Testing the pair occupations of five fermion modes

Let pᵢ = ⟨nᵢ⟩ and pᵢⱼ = ⟨nᵢnⱼ⟩, in percent. Does any state, with any mixture of particle numbers, have these values?
  (a) p₁ = 56, p₂ = 50, p₃ = 52, p₄ = 48, p₅ = 54, p₁₂ = 28, p₁₃ = 26, p₁₄ = 26, p₁₅ = 28, p₂₃ = 16, p₂₄ = 10, p₂₅ = 20, p₃₄ = 22, p₃₅ = 36, p₄₅ = 26
  (b) p₁ = 48, p₂ = 82, p₃ = 74, p₄ = 48, p₅ = 34, p₁₂ = 30, p₁₃ = 48, p₁₄ = 16, p₁₅ = 34, p₂₃ = 56, p₂₄ = 48, p₂₅ = 16, p₃₄ = 30, p₃₅ = 34, p₄₅ = 16
  (c) p₁ = 25, p₂ = 55, p₃ = 20, p₄ = 45, p₅ = 45, p₁₂ = 25, p₁₃ = 0, p₁₄ = 0, p₁₅ = 0, p₂₃ = 10, p₂₄ = 25, p₂₅ = 20, p₃₄ = 5, p₃₅ = 10, p₄₅ = 15
  (d) p₁ = 55, p₂ = 60, p₃ = 70, p₄ = 40, p₅ = 60, p₁₂ = 35, p₁₃ = 25, p₁₄ = 15, p₁₅ = 40, p₂₃ = 40, p₂₄ = 20, p₂₅ = 35, p₃₄ = 15, p₃₅ = 35, p₄₅ = 25

(a) A two-body density matrix must obey the N-representability conditions D, G and Q. Their diagonal parts say that a pair's four outcomes have nonnegative probabilities, pᵢⱼ, pᵢ − pᵢⱼ, pⱼ − pᵢⱼ and 100 − pᵢ − pⱼ + pᵢⱼ:
modes | both | first only | second only | neither
1 2 | 28 | 28 | 22 | 22
1 3 | 26 | 30 | 26 | 18
1 4 | 26 | 30 | 22 | 22
1 5 | 28 | 28 | 26 | 18
2 3 | 16 | 34 | 36 | 14
2 4 | 10 | 40 | 38 | 12
2 5 | 20 | 30 | 34 | 16
3 4 | 22 | 30 | 26 | 22
3 5 | 36 | 16 | 18 | 30
4 5 | 26 | 22 | 28 | 24
For three modes, the unknown ⟨nᵢnⱼnₖ⟩ cancels between opposite outcomes. All three agree with probability 100 − pᵢ − pⱼ − pₖ + pᵢⱼ + pᵢₖ + pⱼₖ (the T1 condition), and i alone differs with pᵢ − pᵢⱼ − pᵢₖ + pⱼₖ (T2):
modes | agree | each alone differs
1 2 3 | 12 | 18, 32, 38
1 2 4 | 10 | 12, 38, 40
1 2 5 | 16 | 20, 30, 34
1 3 4 | 18 | 26, 30, 26
1 3 5 | 28 | 38, 18, 16
1 4 5 | 22 | 28, 24, 26
2 3 4 | −2 | 46, 24, 32
2 3 5 | 16 | 50, 20, 14
2 4 5 | 4 | 46, 32, 18
3 4 5 | 30 | 20, 36, 14

The negative entry for modes 2, 3 and 4 rules them out. In another form, X = n₂ + n₃ + n₄ − 1 is a whole number, so X(X − 1)/2 ≥ 0. As n² = n, its mean in percent would be
  100 − p₂ − p₃ − p₄ + p₂₃ + p₂₄ + p₃₄ = 100 − 50 − 52 − 48 + 16 + 10 + 22 = −2,
so no state has these values.

(b) For pairs:
modes | both | first only | second only | neither
1 2 | 30 | 18 | 52 | 0
1 3 | 48 | 0 | 26 | 26
1 4 | 16 | 32 | 32 | 20
1 5 | 34 | 14 | 0 | 52
2 3 | 56 | 26 | 18 | 0
2 4 | 48 | 34 | 0 | 18
2 5 | 16 | 66 | 18 | 0
3 4 | 30 | 44 | 18 | 8
3 5 | 34 | 40 | 0 | 26
4 5 | 16 | 32 | 18 | 34
For triples:
modes | agree | each alone differs
1 2 3 | 30 | 26, 44, 0
1 2 4 | 16 | 50, 20, 14
1 2 5 | 16 | 0, 70, 14
1 3 4 | 24 | 14, 12, 50
1 3 5 | 60 | 0, 26, 14
1 4 5 | 36 | 14, 50, 0
2 3 4 | 30 | 8, 36, 26
2 3 5 | 16 | 44, 0, 40
2 4 5 | 16 | 34, 0, 50
3 4 5 | 24 | 26, 36, 14

All pass, and a mixture of occupations has these values: 8% 01000, 18% 01010, 12% 01100, 14% 01110, 18% 10101, 14% 11100, 16% 11111.

(c) For pairs:
modes | both | first only | second only | neither
1 2 | 25 | 0 | 30 | 45
1 3 | 0 | 25 | 20 | 55
1 4 | 0 | 25 | 45 | 30
1 5 | 0 | 25 | 45 | 30
2 3 | 10 | 45 | 10 | 35
2 4 | 25 | 30 | 20 | 25
2 5 | 20 | 35 | 25 | 20
3 4 | 5 | 15 | 40 | 40
3 5 | 10 | 10 | 35 | 45
4 5 | 15 | 30 | 30 | 25
For triples:
modes | agree | each alone differs
1 2 3 | 35 | 10, 20, 35
1 2 4 | 25 | 25, 5, 45
1 2 5 | 20 | 20, 10, 50
1 3 4 | 15 | 30, 15, 40
1 3 5 | 20 | 35, 10, 35
1 4 5 | 0 | 40, 30, 30
2 3 4 | 20 | 25, 30, 25
2 3 5 | 20 | 35, 20, 25
2 4 5 | 15 | 25, 25, 35
3 4 5 | 20 | 20, 35, 25

All pass. But X = 2n₁ − n₂ + n₃ + 2n₄ + n₅ − 1 is a whole number, so X(X − 1)/2 ≥ 0. Its mean in percent would be
  100 − p₁ + 2p₂ − p₃ − p₄ − p₅ − 2p₁₂ + 2p₁₃ + 4p₁₄ + 2p₁₅ − p₂₃ − 2p₂₄ − p₂₅ + 2p₃₄ + p₃₅ + 2p₄₅ = 100 − 25 + 110 − 20 − 45 − 45 − 50 − 10 − 50 − 20 + 10 + 10 + 30 = −5,
so no state has these values.

(d) For pairs:
modes | both | first only | second only | neither
1 2 | 35 | 20 | 25 | 20
1 3 | 25 | 30 | 45 | 0
1 4 | 15 | 40 | 25 | 20
1 5 | 40 | 15 | 20 | 25
2 3 | 40 | 20 | 30 | 10
2 4 | 20 | 40 | 20 | 20
2 5 | 35 | 25 | 25 | 15
3 4 | 15 | 55 | 25 | 5
3 5 | 35 | 35 | 25 | 5
4 5 | 25 | 15 | 35 | 25
For triples:
modes | agree | each alone differs
1 2 3 | 15 | 35, 10, 40
1 2 4 | 15 | 25, 20, 40
1 2 5 | 35 | 15, 30, 20
1 3 4 | −10 | 30, 45, 35
1 3 5 | 15 | 25, 50, 10
1 4 5 | 25 | 25, 40, 10
2 3 4 | 5 | 15, 35, 45
2 3 5 | 20 | 20, 30, 30
2 4 5 | 20 | 30, 30, 20
3 4 5 | 5 | 45, 35, 15

The negative entry for modes 1, 3 and 4 rules them out. In another form, X = n₁ + n₃ + n₄ − 1 is a whole number, so X(X − 1)/2 ≥ 0. Its mean in percent would be
  100 − p₁ − p₃ − p₄ + p₁₃ + p₁₄ + p₃₄ = 100 − 55 − 70 − 40 + 25 + 15 + 15 = −10,
so no state has these values.